Critical couplings of the finite-range well (1 − r⁶)² in two dimensions, from Birman–Schwinger traces

In the continuum in two dimensions, H = −∇² − g v(r) (ħ = 1, mass ½), with v(r) = (1 − r⁶)² for r < 1 and v = 0 beyond. Bound states with |m| = 1 appear at couplings g₁ < g₂ < …. Bound the first two from the sums Tₙ = Σⱼ gⱼ⁻ⁿ, then repeat for |m| = 2 and for |m| = 3.

Bounds are rounded outwards (lower ones down, upper ones up). Percentages come from the printed numbers.

At zero energy the radial function is r f, with f″ + 3f′/r = −g v f and f(0) = 1. It joins 1/r at r = 1 when the Jost function D(g) = f(1) + f′(1)/2 vanishes. In f = Σ(−g)ⁿfₙ, with f₀ = 1, the step from v fₙ to fₙ₊₁ turns r^p into r^(p+2)/((p + 2)(p + 4)). With D = Σ(−g)ⁿdₙ, so that dₙ₊₁ = ∫₀¹ r v fₙ dr/2:

v f₀ = 1 − 2r⁶ + r¹²
f₁ = r²/8 − r⁸/40 + r¹⁴/224
d₁ = 1/4 − 1/8 + 1/28 = 9/56 ≈ 0.1607143
v f₁ = r²/8 − 11r⁸/40 + 201r¹⁴/1120 − 19r²⁰/560 + r²⁶/224
f₂ = r⁴/192 − 11r¹⁰/4800 + 67r¹⁶/107520 − 19r²²/295680 + r²⁸/188160
d₂ = 1/64 − 11/800 + 201/35840 − 19/24640 + 1/12544 = 93717/13798400 ≈ 0.006791874
d₃ = 181381/1390878720, d₄ ≈ 1.426317×10⁻⁶, d₅ ≈ 1.006662×10⁻⁸, d₆ ≈ 4.962618×10⁻¹¹

Decimals are shown rounded, and later steps use unrounded values. D is the determinant Π(1 − g/gⱼ) of a positive kernel, so T₁ = d₁, T₂ = d₁T₁ − 2d₂, and so on by Newton's identities:

T₂ = 81/3136 − 93717/6899200 = 12069/985600 ≈ 0.01224533
T₃ = 108621/55193600 − 843453/772710400 + 181381/463626240 = 1363/1075200 ≈ 0.001267671
T₄ ≈ 0.0002037329 − 0.00008316876 + 0.00002095835 − 5.705269×10⁻⁶ ≈ 0.0001358172
T₅ ≈ 0.00001463588, T₆ ≈ 1.578911×10⁻⁶

Positivity means Tₙ^(−1/n) < g₁ < Tₙ₋₁/Tₙ. By Bonferroni's inequalities, the first zero of D cut off at order n is a lower bound for odd n and an upper one for even n. A validated node count gives 9.2671296 < g₁ < 9.2671297, and brackets give each printed bound's relative error, from the middle of that interval.

n | Tₙ^(−1/n) | Tₙ₋₁/Tₙ | zero at order n
1 | 6.22 (33%) | none | 6.22 (33%)
2 | 9.03 (2.6%) | 13.13 (42%) | none
3 | 9.239 (0.30%) | 9.66 (4.2%) | 9.12 (1.6%)
4 | 9.2632 (0.042%) | 9.334 (0.72%) | 9.278 (0.12%)
5 | 9.26651 (0.0067%) | 9.280 (0.14%) | 9.26665 (0.0052%)
6 | 9.26702 (0.0012%) | 9.2697 (0.028%) | 9.267146 (0.00018%)

Four traces also define a 2×2 Ritz problem, (T₁ − gT₂)(T₃ − gT₄) = (T₂ − gT₃)², or g² − 112.3104g + 958.1070 = 0. Its roots G₁ ≈ 9.3012 and G₂ ≈ 103.01 give g₁ ≤ 9.302, 1.9 times closer than T₃/T₄, and g₂ ≤ 103.1. Taking G₂⁻⁴ ≈ 8.88×10⁻⁹ out of T₄ raises that trace's bound from 9.26320 to g₁ ≥ 9.26335, which removes 3.8% of its error. Taking G₁⁻² ≈ 0.011559 out of T₂ gives g₂ ≥ 38.1, which is 17% below the node count's g₂ ≈ 46.059.

For |m| = 2, the divisor is (p + 2)(p + 6) and D = f(1) + f′(1)/4:
v f₀ = 1 − 2r⁶ + r¹²
f₁ = r²/12 − r⁸/48 + r¹⁴/252
d₁ = 1/8 − 1/16 + 1/56 = 9/112 ≈ 0.08035714
v f₁ = r²/12 − 3r⁸/16 + 65r¹⁴/504 − 29r²⁰/1008 + r²⁶/252
f₂ = r⁴/384 − 3r¹⁰/2240 + 13r¹⁶/32256 − 29r²²/576576 + r²⁸/225792
d₂ = 1/192 − 3/640 + 65/32256 − 29/88704 + 1/28224 = 3097/1379840 ≈ 0.002244463
d₃ ≈ 0.00003204527, d₄ ≈ 2.782841×10⁻⁷
T₂ = 81/12544 − 3097/689920 = 97/49280 ≈ 0.001968344
T₃ = 873/5519360 − 27873/154542080 + 5214817/54244270080 = 3721/50319360 ≈ 0.00007394768
T₄ ≈ 5.9422244×10⁻⁶ − 4.4178759×10⁻⁶ + 2.5750664×10⁻⁶ − 1.1131364×10⁻⁶ ≈ 2.986279×10⁻⁶
Then g² − 230.4112g + 5046.426 = 0, so 24.056 ≤ g₁ ≤ 24.51 and, from T₂, 57.3 ≤ g₂ ≤ 206.

For |m| = 3, the divisor is (p + 2)(p + 8) and D = f(1) + f′(1)/6:
v f₀ = 1 − 2r⁶ + r¹²
f₁ = r²/16 − r⁸/56 + r¹⁴/280
d₁ = 1/12 − 1/24 + 1/84 = 3/56 ≈ 0.05357143
v f₁ = r²/16 − r⁸/7 + 57r¹⁴/560 − r²⁰/40 + r²⁶/280
f₂ = r⁴/640 − r¹⁰/1120 + 57r¹⁶/197120 − r²²/24640 + r²⁸/266560
d₂ = 1/384 − 1/420 + 19/17920 − 1/5280 + 1/47040 = 1539/1379840 ≈ 0.001115347
d₃ ≈ 0.00001265074, d₄ ≈ 9.094451×10⁻⁸
T₂ = 9/3136 − 1539/689920 = 9/14080 ≈ 0.0006392045
T₃ = 27/788480 − 4617/77271040 + 149563/3940823040 = 3503/281487360 ≈ 0.00001244461
T₄ ≈ 6.6667546×10⁻⁷ − 7.1293468×10⁻⁷ + 6.7771829×10⁻⁷ − 3.6377803×10⁻⁷ ≈ 2.676810×10⁻⁷
Then g² − 393.3195g + 15897.66 = 0, so 43.96 ≤ g₁ ≤ 45.8 and, from T₃, 79 ≤ g₂ ≤ 348.

In these two cases node counts give g₁ ≈ 24.123 and 44.284, and g₂ ≈ 75.257 and 109.60, so g₂/g₁ goes from 4.97 to 3.12 and 2.47. Bargmann's 1/T₁ now falls short of g₁ by 48% and 58%, and T₂^(−1/2) by 6.6% and 11%. These intervals don't order the second |m| = 1 level and the first |m| = 3 level, which the node count puts at g ≈ 46.059 and 44.284.